A moment bootstrap for the Hubbard model on a two-dimensional net with four-rings, hexagons and four sites per cell at n = 1

Spin-½ electrons move on an infinite two-dimensional lattice with sites A, B, C and D in each cell. Each cell's bonds, with the far end's cell offset in brackets, are of three types:
  α: A–C, B–D
  β: A–D, B–C, B–C(1,1), D–A(1,1)
  γ: C–D(0,1)
Coordination numbers are 3 for A and B, and 4 for C and D.

  H = −Σ_bonds t T_ij + Σ_sites (U/2) q_i²,

with T_ij = Σ_σ (c†_iσ c_jσ + h.c.) and q_i = n_i − 1. Here t = 1 and U = 1. There is n = 1 electron per site, and e is the ground-state energy per site. Which families of operators raise the lower bound on e most?

Bounds on e are rounded outwards (lower ones down, upper ones up). Gaps and percentages come from the rounded bounds.

For any operators O_a, the matrix ⟨O_a† O_b⟩ is positive semidefinite. The expectation values (moments) of a ground state averaged over the symmetries of H, particle–hole included, obey this. So the least energy of all symmetric moments that do, and that have the given density, is a lower bound, which a sum of squares certifies. Sites are named by position, so B10 is site B of cell (1,0). The equations of motion
  [c↑(A11), H] = −[c↑(D00) + c↑(C11) + c↑(D11)] + (n↓(A11) − ½) c↑(A11),
  [c↑(C11), H] = −[c↑(B00) + c↑(A11) + c↑(B11) + c↑(D12)] + (n↓(C11) − ½) c↑(C11)
suggest which O to try.

Positive density matrices on single bonds, kept throughout, give e ≥ −3.25892. At that optimum the amplitudes g = ⟨c†_i↑ c_j↑⟩ around site C have Σg² = 4 × 0.4987² ≈ 0.995, above Pauli's limit ⟨n↑⟩(1 − ⟨n↑⟩) = 0.500 × 0.500 ≈ 0.250. Operators are taken from windows: those of radius 0 to 3, counted in bonds, around the sites C00 D01 hold 2, 8, 16 and 28 sites. Taking as O every c_i and c†_i in the largest window gives −1.54293. That optimum has Σg² = 0.179² + 2 × 0.252² + 0.212² ≈ 0.204. The site is empty, spin up, spin down or doubly occupied with probabilities 0.034, 0.466, 0.466 and 0.034, for which Cauchy–Schwarz allows 0.466(√0.034 + √0.034)² ≈ 0.063, so no state has these moments. Adding b_iσ = (2n_i,−σ − 1)c_iσ gives −1.37059. With windows of radius 0, 1, 2 and 3 this bound is −3.25892, −1.64401, −1.44849 and −1.37059.

Upper bounds come from trial states. Uncorrelated sites, filled at random so as to minimize just the on-site terms, have energy 0. A Hartree–Fock state in a doubled cell (local spins up to 0.09, hardly any net spin) gives e ≤ −1.30274. Separate strips holding 13/14 of the bonds, in matrix-product states of bond dimension 50, give e ≤ −1.11913. A gap is the distance from a lower bound to −1.30274, relative to the energy 1.30274 gained over the uncorrelated sites.

Each round now tries every remaining family and keeps the best. One-site operators fill the window of radius 2, and the others that of radius 1, which has 7 bonds. Here a pair i, j is a bond; a triple i, j, k is any three connected sites; l is two bonds from i; S is the spin. Adjoints and all spin components are included. The 4-site ρ is the density matrix of the sites A00 B00 C00 D01. A ground state also has ⟨[H, O]⟩ = 0, which is tried for number-conserving O of low degree whose equation needs no new moments. Each entry is the rise of the rounded lower bound, in percent of the distance 0.06785 from −1.37059 to the upper bound, and 0 stands for anything under 0.05.
family | new moments at first | round 1 | round 2 | round 3 | round 4 | round 5 | round 6
{n_i, n_i², S_i, c†_i c_j} | 129 | 0 | 0 | 0 | 0 | 0 | 0
{c_i c_i, c_i c_j} | 41 | 0 | 0 | 0 | 0 | 0 | 0
q_i c_j | 109 | 0.5 | 1.2 | 0.4 | 0.1 | 0.1 | 0.3
S_i c_j | 117 | 2.2 | 3.3 | 1.3 | kept | kept | kept
c†_i c_j c_j | 106 | 0 | 0.1 | 0.1 | 0 | 0.1 | 0.1
{c†_i b_j, b†_i b_j} | 99 | 0 | 0 | 0 | 0 | 0 | 0
S_i b_j | 117 | 1.0 | 3.5 | kept | kept | kept | kept
q_i q_j c_k | 433 | 0 | 0 | 0 | 0 | 0 | 0
q_i c_l | 183 | 0.2 | 0.5 | 0.5 | 0.7 | 0.7 | kept
S_i c_l | 226 | 3.7 | kept | kept | kept | kept | kept
4-site ρ | 456 | 0 | 0.1 | 0 | 0.1 | 0.1 | 0.1
⟨[H, O]⟩ = 0 | 0 | 0.6 | 0.8 | 0.6 | 0.7 | kept | kept
Once S_i c_l is in, the gain from S_i b_j grows from 1.0% to 3.5%.

In the ladder each row adds to those above it. The last columns are some uncertified means at one optimum. Sums and limits use their unrounded values.
added | moments | largest matrix | seconds for this solve alone | lower bound | gap | T_ij on α | T_ij on β | T_ij on γ | S_i·S_j on β | S_i·S_j on γ | Σg² | its Cauchy–Schwarz limit
bonds only | 20 | 4 | <0.1 | −3.25892 | 150% | 1.995 | 1.995 | 1.995 | −0.402 | −0.402 | 0.995 | 0.249
c_i | 47 | 28 | <0.1 | −1.54293 | 18% | 0.716 | 1.007 | 0.849 | −0.699 | −0.643 | 0.204 | 0.063
b_i | 112 | 56 | <0.1 | −1.37059 | 5.2% | 0.663 | 1.007 | 0.863 | −0.306 | −0.228 | 0.201 | 0.244
S_i c_l | 338 | 80 | 0.2 | −1.36811 | 5.0% | 0.647 | 1.022 | 0.848 | −0.302 | −0.224 | 0.202 | 0.243
S_i b_j | 496 | 94 | 0.3 | −1.36572 | 4.8% | 0.646 | 1.026 | 0.845 | −0.205 | −0.061 | 0.202 | 0.245
S_i c_j | 652 | 108 | 0.7 | −1.36483 | 4.8% | 0.646 | 1.027 | 0.845 | −0.127 | −0.088 | 0.203 | 0.246
⟨[H, O]⟩ = 0 | 652 | 108 | 0.7 | −1.36437 | 4.7% | 0.647 | 1.023 | 0.857 | −0.127 | −0.089 | 0.203 | 0.246
q_i c_l | 963 | 132 | 1 | −1.36388 | 4.7% | 0.646 | 1.024 | 0.856 | −0.127 | −0.086 | 0.203 | 0.246
q_i c_j | 1085 | 146 | 2 | −1.36370 | 4.7% | 0.645 | 1.024 | 0.856 | −0.128 | −0.085 | 0.203 | 0.246
all the others at once | 2322 | 196 | 10 | −1.36320 | 4.6% | 0.644 | 1.025 | 0.858 | −0.130 | −0.085 | 0.203 | 0.246
A spin with four neighbours has Σ_j S_i·S_j ≥ −1.5. In the row 'S_i c_l', site C holds a spin with probability 0.582, which allows −0.873, yet the sum is −1.052. The later rows respect this to 0.01 at that site.

From the bound −1.36370 after round 6, leaving out c_i costs 0.25524; b_i costs 0.06771; S_i c_l costs 0.00387; S_i c_j costs 0.00081; S_i b_j costs 0.00077; q_i c_l costs 0.00060; ⟨[H, O]⟩ = 0 costs 0.00045; q_i c_j costs 0.00018.

The gap 0.06046 of the best bound splits among the terms of H by the difference of their uncertified means:
term | coefficient per site | mean in the bound | in the best trial state | part of the gap
q_i² on A and B | 0.25 | 0.355 | 0.484 | 0.032
q_i² on C and D | 0.25 | 0.440 | 0.498 | 0.015
T_ij on α bonds | −0.5 | 0.644 | 0.653 | −0.005
T_ij on β bonds | −1 | 1.025 | 1.017 | 0.008
T_ij on γ bonds | −0.25 | 0.858 | 0.820 | 0.010

Result: −1.36320 ≤ e ≤ −1.30274, a gap of 4.6%.